Moment hierarchy for the mixed-field Ising antiferromagnet on the pendant-spin body-centred cubic lattice, J = (1, 1), g = 4, h = 2

Spins 1/2 with Pauli matrices X, Y, Z sit on the infinite body-centred cubic lattice with one extra site hanging from every site. Its 3D cell has two sites (A, B), and A(1,0,0) is A shifted by (1,0,0) cells. Each cell's five bonds form two symmetry classes:
class 1, J₁ = 1: A–A(1,0,0), A–A(0,1,0), A–A(0,0,1), A–A(1,1,1) (making a connected net)
class 2, J₂ = 1: A–B (to the pendant sites, making dimers)
H = Σ J ZᵢZⱼ − h Σ Xᵢ − g Σ Zᵢ counts each bond once, with g = 4 and h = 2. Bound the ground-state energy per site, e.

Bounds and proved ranges are rounded outwards (lower ends down, upper ends up). Gaps and percentages come from the printed numbers.

Let z₁, z₂ be the means of ⟨ZZ⟩ over each class, x(A), x(B) those of ⟨X⟩ over each letter's sites and m(A), m(B) those of ⟨Z⟩ over each letter's sites. Then e = 2z₁ + 0.5 z₂ − x(A) − x(B) − 2m(A) − 2m(B). Squares give a first bound. Products are symmetrized, so that anticommuting strings cancel, and a string outside H is bounded by ±1.
Call A site 0 and A(1,0,0), A(−1,0,0), A(0,1,0), A(0,−1,0), A(0,0,1), A(0,0,−1), A(1,1,1), A(−1,−1,−1), B sites 1 to 9, with T₁ = Z₀Z₁+Z₀Z₂+Z₀Z₃+Z₀Z₄+Z₀Z₅+Z₀Z₆+Z₀Z₇+Z₀Z₈, T₂ = Z₀Z₉, T₃ = X₀ and T₄ = Z₀. For V = −2.24 − 0.25 T₁ + T₃ + 0.82 T₄,
  0 ≤ V² = 5.0176 + 1.12 T₁ − 4.48 T₃ − 3.6736 T₄ + 0.0625 T₁² − 0.5 T₁T₃ − 0.41 T₁T₄ + T₃² + 1.64 T₃T₄ + 0.6724 T₄².
On average T₁ = 8z₁, T₃ = x(A), T₄ = m(A), T₁² ≤ 64, T₁T₃ = 0, T₁T₄ = 8m(A), T₃² = 1, T₃T₄ = 0 and T₄² = 1, so 8.96 z₁ − 4.48 x(A) − 6.9536 m(A) ≥ −10.69.
Call B site 0 and A site 1, with T₁ = Z₀Z₁, T₂ = X₀ and T₃ = Z₀. For V = −1.1 − 0.25 T₁ + 0.5 T₂ + T₃,
  0 ≤ V² = 1.21 + 0.55 T₁ − 1.1 T₂ − 2.2 T₃ + 0.0625 T₁² − 0.25 T₁T₂ − 0.5 T₁T₃ + 0.25 T₂² + T₂T₃ + T₃².
On average T₁ = z₂, T₂ = x(B), T₃ = m(B), T₁² = 1, T₁T₂ = 0, T₁T₃ = m(A), T₂² = 1, T₂T₃ = 0 and T₃² = 1, so 0.55 z₂ − 1.1 x(B) − 0.5 m(A) − 2.2 m(B) ≥ −2.5225.
Multiplying by 0.2223 and 10/11 and adding gives e ≥ −4.66957 + R, with the remainder R = 0.0082 z₁ − 0.0041 x(A) + 0.00034 m(A) (rounded away from zero). Since z₁ ≥ −1, x(A) ≤ 1 and m(A) ≥ −1, R ≥ −0.01264. So e ≥ −4.6823.

Any state bounds e from above. These repeat a unit along the given cell vectors, perhaps with commuting or disjoint gates on top, so that interval arithmetic can evaluate them on the infinite lattice.
optimized unit | repeated by | e ≤
four unentangled spins | (1,1,0) (1,0,1) (0,1,1) | −4.3921
four spins with 10 commuting gates exp(−iθSᶻSᶻ), one a bond, in local axes | (1,1,0) (1,0,1) (0,1,1) | −4.3929
one 16-site cluster | (2,2,2) (1,0,−1) (0,2,0) | −4.3927
one 16-site cluster joined by two 4-site gates | (2,2,2) (1,0,−1) (0,2,0) | −4.3928

The matrix ⟨P†Q⟩ over any list of operators is positive semidefinite in every state. A ground state averaged over symmetries keeps its energy, so entries can be equated under translations and 48 point operations, and many vanish or coincide by spin symmetries and time reversal. Optimizing over the remaining entries, or moments, is a semidefinite program, whose dual certificate is verified in interval arithmetic. Lists are centred on A and B, with 1 included, and reach is the sum of an operator's sites' distances from the centre, in bonds. For example, with A, A(1,0,0), B, A(−1,0,0) as sites 0 to 3, the matrix's real part includes
P \ Q | Z₀ | Z₁ | Z₂ | Z₃ | iY₀
Z₀ | 1 | z₁ | z₂ | z₁ | x(A)
Z₁ | z₁ | 1 | ⟨Z₁Z₂⟩ | ⟨Z₁Z₃⟩ | 0
Z₂ | z₂ | ⟨Z₁Z₂⟩ | 1 | ⟨Z₁Z₂⟩ | 0
Z₃ | z₁ | ⟨Z₁Z₃⟩ | ⟨Z₁Z₂⟩ | 1 | 0
iY₀ | x(A) | 0 | 0 | 0 | 1

rung | operators added (how many at each centre) | moments | e ≥ | relative gap to −4.3929 | seconds
1 | X, Y, Z to reach 1 (30+6); H's own bond strings to reach 1 (9+1) | 39 | −4.4148 | 0.50% | <0.1
2 | X, Y, Z to reach 2 (132+30); H's own bond strings to reach 3 (73+9) | 232 | −4.4042 | 0.26% | 0.7
3 | other Pauli strings on bonds to reach 1 (72+8) | 498 | −4.3944 | 0.034% | 2
4 | H's own bond strings to reach 5 (251+73) | 827 | −4.3944 | 0.034% | 8

Starting from rung 3's −4.3944, each group of operators is either dropped or extended by one shell:
operators | e ≥ if dropped | next reach (how many) | moments | e ≥ if extended
X, Y, Z | −4.3980 | not run | – | –
H's own bond strings | −4.3950 | 5 (251+73) | 827 | −4.3944
other Pauli strings on bonds | −4.4042 | not run | – | –
Dropping other Pauli strings on bonds costs most, 0.0098 or 653% of that rung's gap.

Rung 3 raises the −4.6823 worked out above to −4.3944, with a separate certificate that isn't printed. So −4.3944 ≤ e ≤ −4.3929. Minimizing and maximizing a mean under rung 3 and e ≤ −4.3929 bounds it too.
symmetry-averaged mean | rung 4, uncertified | best trial state | proved range
z₁ | −0.902 | −0.905 | −0.922 to −0.881
z₂ | −0.018 | −0.019 | −0.039 to 0.002
x(A) | 0.294 | 0.288 | not run
x(B) | 0.465 | 0.465 | not run
m(A) | 0.031 | 0.030 | not run
m(B) | 0.880 | 0.880 | 0.860 to 0.898
ZZ on A–A(1,1,0) (2 steps) | 0.905 | not run | 0.884 to 0.924
ZZ on A–B(1,0,0) (2 steps) | 0.071 | not run | 0.052 to 0.091
ZZ on A–B(1,1,0) (3 steps) | −0.016 | not run | −0.037 to 0.004
ZZ on A–A(2,1,0) (3 steps) | −0.902 | not run | not run

At other values of h, rung 3 and a state with commuting gates, its repeating unit and angles chosen afresh for each row, give these bounds, beside some of the rung's uncertified means:
h | e ≥ | e ≤ | relative gap | x(A) | x(B) | ZZ on A–A(1,1,0)
0.5 | −4.0257 | −4.0256 | 0.0025% | 0.07 | 0.13 | 0.99
1 | −4.1018 | −4.1016 | 0.0049% | 0.15 | 0.26 | 0.98
1.5 | −4.2258 | −4.2253 | 0.012% | 0.22 | 0.37 | 0.95
2.5 | −4.6039 | −4.6006 | 0.072% | 0.37 | 0.55 | 0.85
3 | −4.8501 | −4.8445 | 0.12% | 0.44 | 0.62 | 0.79
4 | −5.4405 | −5.4287 | 0.22% | 0.58 | 0.72 | 0.65